Quantum Max Cut on a pair of 4-rings joined by one bond

On 8 qubits, hᵢⱼ = (1 − SWAPᵢⱼ)/2 projects on a singlet. Bound the top eigenvalue λ of Σ hᵢⱼ over the 9 edges 1–2, 1–4, 1–5, 2–3, 3–4, 5–6, 5–8, 6–7, 7–8.

Bounds are rounded outwards (lower ones down, upper ones up). Percentages come from the printed bounds, and the share of λ that the matching achieves is rounded down.

Any state's score bounds λ from below. A maximum cut, {1,3,6,8} | {2,4,5,7}, takes every edge, and scores 9/2 as a product state. Singlets on the matching 1–4, 2–3, 5–8, 6–7 leave 1/4 on the other edges, and score 4 + 5/4 = 5.25.

From above, a star of d edges has Σh ≤ (d+1)/2, so the positive parts of 2⟨h⟩ − 1 form a fractional matching. Its dual, yᵢ + yⱼ ≥ 1 with y = 1 on {1,3,6,8} (0 elsewhere), gives λ ≤ (9 + 4)/2 = 6.5.

Squares of Hermitian operators are nonnegative, and expand by h² = h and {hᵢⱼ, hᵢₖ} = (hᵢⱼ + hᵢₖ − hⱼₖ)/2. Images are under the 8 symmetries generated by (6 8), (2 4) and (1 5)(2 6)(3 7)(4 8).
  (5 − 3(h₁₂ + h₁₄) − h₁₅)² = 25 − 15(h₁₂ + h₁₄) − 6h₁₅ − 4.5h₂₄ − 1.5(h₂₅ + h₄₅), weight 4, 2 images
  (7 − 4(h₁₂ + h₁₄) − 2h₁₅)² = 49 − 28(h₁₂ + h₁₄) − 16h₁₅ − 8h₂₄ − 4(h₂₅ + h₄₅), weight 3, 2 images
  (3 − 2(h₂₃ + h₃₄))² = 9 − 6(h₂₃ + h₃₄) − 2h₂₄, weight 24, 2 images
The weighted sum is ≥ 0, with constant 2×4×25 + 2×3×49 + 2×24×9 = 926. Dropping non-edges, each coefficient of −h should reach 144:
  1–2, 1–4, 5–6, 5–8: 4×15 + 3×28 = 144
  1–5: 2×4×6 + 2×3×16 = 144
  2–3, 3–4, 6–7, 7–8: 24×6 = 144
So λ ≤ 926/144 < 6.4306.

Diagonalization certifies 6.33859 ≤ λ ≤ 6.33860. Measured from the lower end, the stars are 2.5% off and these squares 1.5%. At level k of a hierarchy, a semidefinite program finds the best sum of squares of degree-k polynomials in Paulis or swaps:
  Pauli level 1 (10 moments): λ ≤ 9.0001, 42% off
  swap level 1 (59 moments): λ ≤ 6.33902, 0.0068% off
  Pauli level 2 (59 moments): λ ≤ 6.33864, <0.001% off
  swap level 1 plus products of two edges (86 moments): λ ≤ 6.33860, <0.001% off

Total spin 4 scores 0. For each lower total spin S, the top eigenvalue, and its bound from swap level 1 with ⟨hS²⟩ = S(S+1)⟨h⟩ imposed:
  S = 3, irrep [7,1], dimension 8 − 1 = 7: x/2 ≈ 2.452, where x³ − 8x² + 16x − 4 = 0; bound 2.452
  S = 2, irrep [6,2], dimension 28 − 8 = 20: 4.319; bound 4.496
  S = 1, irrep [5,3], dimension 56 − 28 = 28: 5.556; bound 5.745
  S = 0, irrep [4,4], dimension 70 − 56 = 14: 6.339; bound 6.339
Only S = 0 has a bound reaching λ.

By the printed squares alone, the matching achieves 5.25/6.4306 ≥ 81.6% of λ.